Closed-walk bounds for the Kitaev model on a partly bond-decorated star lattice, K = (1, 1)

Spins 1/2, with their three Pauli matrices Γ, sit on the infinite star lattice with an extra site on each bond of one kind. Its 2D cell has nine sites (A1 to A6, B1 to B3), and B1(1,0) is B1 shifted by (1,0) cells. Each cell's twelve bonds form two symmetry classes:
class 1, K₁ = 1: A1–A2, A1–A3, A2–A3, A4–A5, A4–A6, A5–A6 (original bonds, making triangles)
class 2, K₂ = 1: A1–B3, A2–B2, A3–B1, A4–B2, A5–B1(1,0), A6–B3(0,1) (making three-site paths)
A site uses a different Γ for each of its bonds in H = Σ K ΓᵢΓⱼ. Bound the ground-state energy per site, e, without assuming a flux sector.

Bounds are rounded outwards (lower ones down, upper ones up). Gaps come from the printed bounds.

Kitaev's mapping turns H into free Majorana fermions with conserved bond signs uᵢⱼ = −uⱼᵢ = ±1. For the best signs, e = −⟨|ε|⟩/2, averaged over the eigenvalues ε of Mᵢⱼ = iKuᵢⱼ. Row sums show |ε| ≤ 3. The moments μₙ = ⟨εⁿ⟩ count closed walks, and odd loops cancel against their reverses. Let w₁, w₂, w₃, w₄ be the mean product of iu around these loops, from −1 (π flux) to 1:
w₁: A1–A2–B2–A4–A5–B1(1,0)–A3(1,0)–A1(1,0)–B3(1,0)–A6(1,−1)–A4(1,−1)–B2(1,−1)–A2(1,−1)–A3(1,−1)–B1(1,−1)–A5(0,−1)–A6(0,−1)–B3, one 18-site loop a cell
w₂: A1–A3–A2–B2–A4–A5–B1(1,0)–A3(1,0)–A2(1,0)–A1(1,0)–B3(1,0)–A6(1,−1)–A4(1,−1)–B2(1,−1)–A2(1,−1)–A3(1,−1)–B1(1,−1)–A5(0,−1)–A6(0,−1)–B3, six 20-site loops a cell
w₃: A1–A3–A2–B2–A4–A6–A5–B1(1,0)–A3(1,0)–A1(1,0)–B3(1,0)–A6(1,−1)–A4(1,−1)–B2(1,−1)–A2(1,−1)–A3(1,−1)–B1(1,−1)–A5(0,−1)–A6(0,−1)–B3, six 20-site loops a cell
w₄: A1–A2–B2–A4–A5–B1(1,0)–A3(1,0)–A2(1,0)–A1(1,0)–B3(1,0)–A6(1,−1)–A4(1,−1)–B2(1,−1)–A2(1,−1)–A3(1,−1)–B1(1,−1)–A5(0,−1)–A4(0,−1)–A6(0,−1)–B3, three 20-site loops a cell
With ΣK² = 3 at A1 and 2 at B1,
  μ₂ = 8/3
  μ₄ = 12
  μ₆ = 184/3
  μ₈ = 988/3
  μ₁₀ = 1816
  μ₁₂ = 30584/3
  μ₁₄ = 174028/3
  μ₁₆ = 1000924/3
  μ₁₈ = 5807284/3 + 4w₁
  μ₂₀ = 11312472 + (400/3)w₁ + (80/3)w₂ + (80/3)w₃ + (40/3)w₄

Cauchy–Schwarz gives e ≥ −√μ₂/2 ≥ −0.8165. An even polynomial that touches t = |ε| from above at 1 and 5/2 uses more:
  1475 + 2211t² − 272t⁴ + 16t⁶ − 3430t = (t − 1)²(2t − 5)²(59 + 28t + 4t²) ≥ 0.
Averaging gives 3430⟨|ε|⟩ ≤ 15265/3 for any flux. So e ≥ −3053/4116 > −0.7418.

For a trial sector, take u = 1 along each bond as listed, but −1 on A2–B2, repeated by (1,0) and (1,−2). Then w₁ = 1, w₂ = −1, w₃ = −1 and w₄ = −1, and this sector has μ₄ = 12 and μ₆ = 184/3. Hölder's inequality gives e ≤ −√(μ₂³/μ₄)/2 ≤ −0.6285, and polynomials under |ε| of degree 8, 12, 16, 20 and 60 give −0.6852, −0.7008, −0.7059, −0.7113 and −0.7191. An uncertified band sum is −0.7191.

Any even polynomial above |ε| on [0, 3] bounds e from below once every loop is given its worst flux. A linear program picks one of each degree, and Sturm's theorem checks it. The last two columns describe the uncertified optimum.
degree | loop types | e ≥ | relative gap to −0.7191 | touches at t | w₁, w₂, w₃, w₄
2 | 0 | −0.8165 | 14% | 1.6 | –
4 | 0 | −0.7765 | 8.0% | 1.4, 3.0 | –
6 | 0 | −0.7379 | 2.6% | 0.9, 2.3 | –
8 | 0 | −0.7340 | 2.1% | 0.8, 2.2, 3.0 | –
10 | 0 | −0.7273 | 1.1% | 0.7, 1.7, 2.4 | –
12 | 0 | −0.7258 | 0.93% | 0.6, 1.6, 2.4, 3.0 | –
14 | 0 | −0.7217 | 0.36% | 0.5, 1.2, 2.1, 2.4 | –
16 | 0 | −0.7211 | 0.28% | 0.4, 1.2, 2.1, 2.4, 3.0 | –
18 | 1 | −0.7199 | 0.11% | 0.4, 1.1, 1.8, 2.2, 2.5 | 1
20 | 4 | −0.7197 | 0.083% | 0.4, 1.1, 1.8, 2.2, 2.5, 3.0 | 1, −1, −1, −1

The best lower bound is the table's entry for degree 20, from a separate polynomial that isn't printed. So −0.7197 ≤ e ≤ −0.7191.